Freezing one spin at a time: a lower bound for a seven-site cluster with 13 bonds in the attractive Hubbard model

The seven sites have one orbital each, and the 13 bonds are 1–2–3–4–5–6, 1–3, 1–5, 1–7, 2–5, 2–7, 3–6, 3–7 and 4–6. The Hamiltonian is H = −t Σ hᵢⱼ + U Σ nᵢ↑nᵢ↓, where hᵢⱼ = Σσ (c†ᵢσ cⱼσ + h.c.) hops along a bond. Here t = 1 and U = −4, so energies are in units of t.

We bound E₀, the lowest energy of this finite lattice model with four electrons, from below using only 7×7 matrices.

Bounds are rounded outwards (lower ones down, upper ones up), unless marked “about”. Gaps and percentages come from the printed numbers.

The one-electron levels are −3.819, −1.507, −0.245, 1 (twice), 1.193 and 2.379, so four free electrons close a shell below a gap of 1.262. Minimizing the one-body part and the interaction separately gives about −18.65. From above, the best determinant found gives −13.159 and a Lanczos vector of spin 0 over 441 determinants gives E₀ ≤ −14.113, a correlation energy of 0.954.

Every multiplet has a state with two electrons of each spin. Write H = H↑ + H↓, where H↑ has the up spins' one-body terms and half of the interaction. The down electrons don't move in H↑ (a Falicov–Kimball model), so its minimum is found by freezing them on two sites, lowering those by 2, and filling the lowest two levels. H↓ has the same minimum. There are 21 patterns, in 12 symmetry classes, and all were bounded in interval arithmetic in <0.01 s. These are the lowest eight and the highest two. A bond is cut if just one of its ends holds a frozen electron.

frozen on | equivalent patterns | bonds cut | moving electrons there | energy ≥
{1, 4} | 4 | 7 | 1.21 | −7.1929
{4, 7} | 2 | 6 | 1.17 | −7.1627
{5, 7} | 1 | 7 | 1.23 | −7.0862
{3, 4} | 2 | 6 | 1.10 | −6.9862
{4, 6} | 1 | 4 | 0.88 | −6.9529
{3, 5} | 1 | 9 | 1.37 | −6.9455
{1, 5} | 2 | 6 | 1.11 | −6.8741
{3, 7} | 1 | 6 | 1.04 | −6.8352
{1, 3} | 2 | 7 | 1.07 | −6.7526
{1, 2} | 1 | 6 | 0.77 | −6.6709

With {1, 4} frozen, the filled levels are −4.526 and −2.667, and the next is −0.482. Before rounding, the filled levels add up to the table's first energy, so E₀ ≥ 2×(−7.1929) = −14.3858. That closes 94% of the distance from −18.65 to the upper bound and leaves 29% of the correlation energy.

Nothing yet makes the frozen and the moving electrons share one density, as the two spins do at Sᶻ = 0 in any multiplet. Adding Σ wᵢ(nᵢ↑ − nᵢ↓) to H↑ and subtracting it from H↓ leaves H unchanged, and keeps the halves mirror images. A moving electron now pays wᵢ and a frozen one −wᵢ. The table gives mean densities per spin and site for the pattern above, each rounded on its own, and tuned values of w, with w₁ = 0.

equivalent sites | frozen | moving | trial state | w
1, 2 | 1/2 | 0.36 | 0.28 | 0
3 | 0 | 0.16 | 0.20 | 0.27
4, 6 | 1/2 | 0.42 | 0.39 | −0.15
5 | 0 | 0.13 | 0.18 | 0
7 | 0 | 0.15 | 0.28 | 0.07

lowest patterns now | bonds cut | filled levels' sum ≥ | Σw over the pattern | energy ≥
{1, 4} | 7 | −7.2682 | −0.15 | −7.1182
{4, 7} | 6 | −7.1982 | −0.08 | −7.1182
{5, 7} | 7 | −7.0475 | 0.07 | −7.1175
{3, 4} | 6 | −6.9951 | 0.12 | −7.1151
{3, 7} | 6 | −6.7722 | 0.34 | −7.1122
{3, 5} | 9 | −6.8118 | 0.27 | −7.0818

So E₀ ≥ 2×(−7.1182) = −14.2364, and the gap shrinks by 55%, to 13% of the correlation energy. For other U and electron numbers N the same steps give:

U | N | a lowest pattern at w = 0 | bonds cut | E₀ ≥ | with tuned w | E₀ ≤ (determinant)
0.5 | 4 | {3, 5} | 9 | −10.446 | −10.383 | −10.357
2 | 4 | {3, 5} | 9 | −9.906 | −9.713 | −9.474
4 | 4 | {5, 7} | 7 | −9.356 | −9.114 | −8.307
8 | 4 | {5, 7} | 7 | −8.746 | −8.412 | −6.665
16 | 4 | {5, 7} | 7 | −8.159 | −7.895 | −5.261
−4 | 2 | {3} | 5 | −8.869 | −8.627 | −8.287
−4 | 6 | {3, 4, 5} | 8 | −18.628 | −18.253 | −17.046
−4 | 8 | {3, 4, 5, 6} | 5 | −21.668 | −21.305 | −20.368
−4 | 10 | {1, 2, 4, 5, 6} | 6 | −24.227 | −24.091 | −23.050